The mean square radius and contact density of an exciton in Haken's polaron potential, for l = 0

One particle moves in the 3D continuum with H = −½∇² + V, where V = −1/r − exp(−r/2)/(2r) − exp(−r)/(2r). Its lowest state with angular momentum l = 0 is ψ, with energy E₀. Enclose the mean square radius ⟨r²⟩ and the contact density 2π|ψ(0)|², using trial functions that are exp(−κr) times a polynomial of n terms. Bounds are rounded outwards. Widths are taken from the printed bounds; other table entries, intermediate steps and diagnostics use unrounded values.

The bound τ is rounded up, except where it multiplies another number. The table's energies E and the margin after “within” are rounded up too.

The exponentials are at most 1, so V ≥ −2/r, and the second l = 0 level is at least that Coulomb problem's, β = −1/2.

Take the radial trial function φ = g = exp(−2r). Averages over the density g²r² are [rᵏ exp(−μr)] = 32(k + 2)!/(4 + μ)^(k + 3). Hφ = hg, with h = 1/r − 2 − exp(−r/2)/(2r) − exp(−r)/(2r). So E = [h] = 2 − 2 − 64/81 − 16/25 = −2896/2025 ≈ −1.4301, and [h²] = 45704/22275 ≈ 2.05181, which before rounding leaves the variance σ² ≈ 0.0065539. By Temple and Eckart, φ's angle to ψ has tan θ ≤ τ = σ/(β − E) = 0.080956/0.93012 ≈ 0.08704.

A small angle alone does not bound an unbounded A. But expanding ⟨ψ|A|φ⟩ about either state shows that their means differ by at most τ(Δ + Δ_ψ), where Δ and Δ_ψ are the standard deviations of A in φ and ψ. For A = r², φ has ⟨A⟩ = 3/4 = 0.75 and ⟨A²⟩ = 45/32, so Δ = 0.9186. The gap limits ψ's spread: Aψ's excited part has the energy ½⟨A′²⟩, so Δ_ψ² ≤ ⟨A′²⟩/(2(β − E)) = 2.150⟨r²⟩. The unknown X = ⟨r²⟩ then obeys X ≤ 0.8299 + 0.1276√X, so X ≤ 0.9547. From below, A ≥ 0 is enough (Weinhold): ⟨A⟩ ≥ ⟨ψ|A|φ⟩²/0.7500 ≥ (0.7500 − 0.08704×0.9186)²/(0.7500(1 + τ²)) ≈ 0.5941.

Schwinger's identity gives 2π|ψ(0)|² = ⟨V′⟩, so take A = V′ = 1/r² + (1/(2r²) + 1/(4r)) exp(−r/2) + (1/(2r²) + 1/(2r)) exp(−r), which lies between 0 and 2/r² ≤ 16T by Hardy's inequality. For l = 0, the kinetic energy T obeys T/2 − 2/r ≥ −4, so T ≤ 2(H + 4). The error δ = φ − ψ cos θ has ‖δ‖² ≤ τ²/(1 + τ²) = 0.00752 and, by Temple, ⟨δ|H − E₀|δ⟩ = E − E₀ ≤ σ²/(β − E) = 0.00705. So ⟨δ|T|δ⟩ ≤ 2(0.00705 + 0.00752×2.570) ≈ 0.0528. In φ, ⟨A⟩ = 31976/2025 ≈ 15.79, and since √⟨A⟩ is a norm, cos θ √⟨A⟩ in ψ is within 0.919 of 3.974. That gives [9.3, 24.2] for 2π|ψ(0)|².

Each row takes the round κ with the least τ, in a range set by a numerical estimate of ⟨r⟩, with round coefficients up to n = 2 and Ritz vectors beyond, all evaluated in exact rationals. The times leave out the search:
n | κ | ms | E | σ | τ | ⟨r²⟩ in φ | in ψ | ⟨V′⟩ in φ | in ψ
1 | 2 | 0.7 | −1.43012 | 0.0810 | 0.0871 | 0.7500 | [0.594, 0.955] | 15.79 | [9.3, 24.2]
2 | 2 | 2 | −1.43129 | 0.0637 | 0.0685 | 0.7649 | [0.639, 0.926] | 15.48 | [10.3, 21.8]
3 | 2 | 3 | −1.43320 | 0.0114 | 0.0122 | 0.8337 | [0.808, 0.863] | 14.79 | [13.8, 15.9]
4 | 2 | 5 | −1.43320 | 0.00532 | 0.00571 | 0.8330 | [0.821, 0.847] | 14.80 | [14.33, 15.27]
6 | 9/4 | 10 | −1.43320 | 0.000313 | 0.000336 | 0.8331 | [0.8323, 0.8339] | 14.801 | [14.773, 14.829]
8 | 9/4 | 14 | −1.43320 | 1.36×10⁻⁵ | 1.46×10⁻⁵ | 0.833096 | [0.833064, 0.833131] | 14.8011 | [14.7998, 14.8023]

The last intervals are 0.0080% and 0.017% of their middles wide. Finite differences (uncertified) give ⟨r²⟩ = 0.8331 and 2π|ψ(0)|² = 14.80, and the rest of the spectrum from −0.21, so β keeps 76% of the gap. The worked φ's true tan θ is 0.043, against 0.088. For ⟨r²⟩, the true Δ_ψ is 1.05, against the last row's bound of 1.34. The worked φ's own value at the origin would give 16.00, and its ⟨V′⟩ is 15.79.